Consistent marginals for the spin-1 XXZ comb with single-ion anisotropy

Each cell n ∈ ℤ has spins aₙ and bₙ of length 1 (ħ = 1), and

H = Σₙ [aˣₙaˣₙ₊₁ + aʸₙaʸₙ₊₁ − 0.5 aᶻₙaᶻₙ₊₁ + 0.5 (aˣₙbˣₙ + aʸₙbʸₙ) − 0.25 aᶻₙbᶻₙ + 0.25 [(aᶻₙ)² + (bᶻₙ)²]].

Bound the ground-state energy per cell, e, by requiring a cluster's density matrix to look translation invariant.

Gaps and percentages come from the printed, rounded numbers, unless stated otherwise.

On the consecutive sites a₁, b₁, a₂, b₂, a₃ (written a₁…a₃), sharing each term equally among its copies gives

K = (1/2) (aˣ₁aˣ₂ + aʸ₁aʸ₂ + aˣ₂aˣ₃ + aʸ₂aʸ₃) − (1/4) (aᶻ₁aᶻ₂ + aᶻ₂aᶻ₃) + (1/4) (aˣ₁bˣ₁ + aʸ₁bʸ₁ + aˣ₂bˣ₂ + aʸ₂bʸ₂) − (1/8) (aᶻ₁bᶻ₁ + aᶻ₂bᶻ₂) + (1/12) [(aᶻ₁)² + (aᶻ₂)² + (aᶻ₃)²] + (1/8) [(bᶻ₁)² + (bᶻ₂)²],

whose translates add up to H. The lowest sectors of K begin at −1.3931 for total Sᶻ = 0 (51 states), −1.348 for ±1 (45) and −1.217 for ±2 (30). So e ≥ −1.3931 (bounds are verified and rounded outwards). Averaged over translations, the true state has the same reduced density matrix (marginal) on a₁b₁a₂ and a₂b₂a₃, and minimizing ⟨K⟩ under that condition raises the bound to −1.3815. To see what matters, each row below requires one more operator to have the same mean on all its copies in the cluster. Each was picked for its gain and simplicity, from up to 13 tried at that step.

operator | copies' means in the previous optimal density matrix | e ≥ | part of the full gain so far | lost if only this row is dropped (from unrounded values)
aᶻₙbᶻₙ(aᶻₙ₊₁)² | −0.050, −0.015 | −1.3893 | 33% | under 0.1%
(aᶻₙ)² | 0.421, 0.446, 0.402 | −1.3874 | 49% | 50%
bᶻₙaᶻₙ₊₁ | −0.053, −0.088 | −1.3857 | 64% | 34%
aˣₙaˣₙ₊₁ + aʸₙaʸₙ₊₁ | −1.115, −1.147 | −1.3847 | 72% | 19%
(bᶻₙ)² | 0.337, 0.288 | −1.3825 | 91% | under 0.1%
aᶻₙbᶻₙ | −0.093, −0.095 | −1.3825 | 91% | 2%
aˣₙbˣₙ + aʸₙbʸₙ | −1.058, −1.055 | −1.3822 | 94% | 2%

The multipliers of these conditions add terms that cancel between translates. Rounded, they give the certificate

K′ = 0.6 (aˣ₁aˣ₂ + aʸ₁aʸ₂) + 0.4 (aˣ₂aˣ₃ + aʸ₂aʸ₃) − 0.25 aᶻ₁aᶻ₂ − 0.25 aᶻ₂aᶻ₃ + 0.07 (aˣ₁bˣ₁ + aʸ₁bʸ₁) + 0.43 (aˣ₂bˣ₂ + aʸ₂bʸ₂) + 0.14 aᶻ₁bᶻ₁ − 0.39 aᶻ₂bᶻ₂ + 0.12 (aᶻ₁)² + 0.22 (aᶻ₂)² − 0.09 (aᶻ₃)² + 0.11 (bᶻ₁)² + 0.14 (bᶻ₂)² − 0.01 aᶻ₁bᶻ₁(aᶻ₂)² + 0.01 aᶻ₂bᶻ₂(aᶻ₃)² + 0.23 bᶻ₁aᶻ₂ − 0.23 bᶻ₂aᶻ₃.

The lowest sectors of K′ begin at −1.38225 for total Sᶻ = 0, −1.381 for ±1 and −1.337 for ±2. So e ≥ −1.3823. The last row's −1.3822 uses the multipliers before rounding, and the full −1.3815 uses all the conditions, in separate certificates.

Matrix-product states of bond dimension χ give e ≤ −1.316 (χ = 2), −1.322 (χ = 4) and −1.323 (χ = 8 to 32). The best product state found has −1.2685, so the correlation energy is about 0.0545. The table's three lower bounds impose no condition, equal means for the terms of H, and equal marginals. The gap from the third to −1.323 is given relative to the correlation energy.

best cluster tried of each length | states | no condition | terms of H | marginals | gap | time
a₁b₁a₂ | 27 | −1.476 | −1.473 | −1.473 | 275% | 0.3 s
a₁…b₂ | 81 | −1.433 | −1.433 | −1.433 | 202% | 0.06 s
a₁…a₃ | 243 | −1.3931 | −1.386 | −1.3815 | 107% | 0.2 s
a₁…b₃ | 729 | −1.378 | −1.374 | −1.371 | 88% | 1 s

Hence −1.371 ≤ e ≤ −1.323. The lower bound comes from the marginals on a₁…b₃, by a separate certificate that is not printed. On a₁…b₃, operators outside H close 6% of the gap left at −1.374.

uncertified mean | optimum on 5 spins | on 6 | trial state
aˣₙaˣₙ₊₁ + aʸₙaʸₙ₊₁ | −1.131 | −1.114 | −1.060
aᶻₙaᶻₙ₊₁ | −0.132 | −0.119 | −0.081
aˣₙbˣₙ + aʸₙbʸₙ | −1.052 | −1.052 | −1.043
aᶻₙbᶻₙ | −0.090 | −0.095 | −0.076
(aᶻₙ)² | 0.434 | 0.438 | 0.450
(bᶻₙ)² | 0.315 | 0.307 | 0.341
aᶻₙbᶻₙ(aᶻₙ₊₁)² | −0.025 | −0.033 | −0.031
bᶻₙaᶻₙ₊₁ | −0.076 | −0.053 | −0.029

The optimum has entropy 0.16 bits on a₁…a₃ but 1.67 on a₁b₁a₂, a drop that no translation-invariant state can have. On a₁…b₃ the drop is 1.6 bits.

With coefficient g on O = (aᶻₙ)² + (bᶻₙ)², equal marginals within a₁…b₃ and freshly optimized trial states with χ ≤ 16 give:

g | e ≥ | e ≤ | product state | gap | ⟨O⟩ at the optimum | in the trial state
0.125 | −1.469 | −1.427 | −1.380 | 89% | 0.821 | 0.865
0.25 | −1.371 | −1.323 | −1.2685 | 88% | 0.745 | 0.791
0.375 | −1.282 | −1.229 | −1.166 | 84% | 0.677 | 0.724
0.5 | −1.202 | −1.142 | −1.072 | 86% | 0.616 | 0.663
0.75 | −1.061 | −0.990 | −0.904 | 83% | 0.516 | 0.560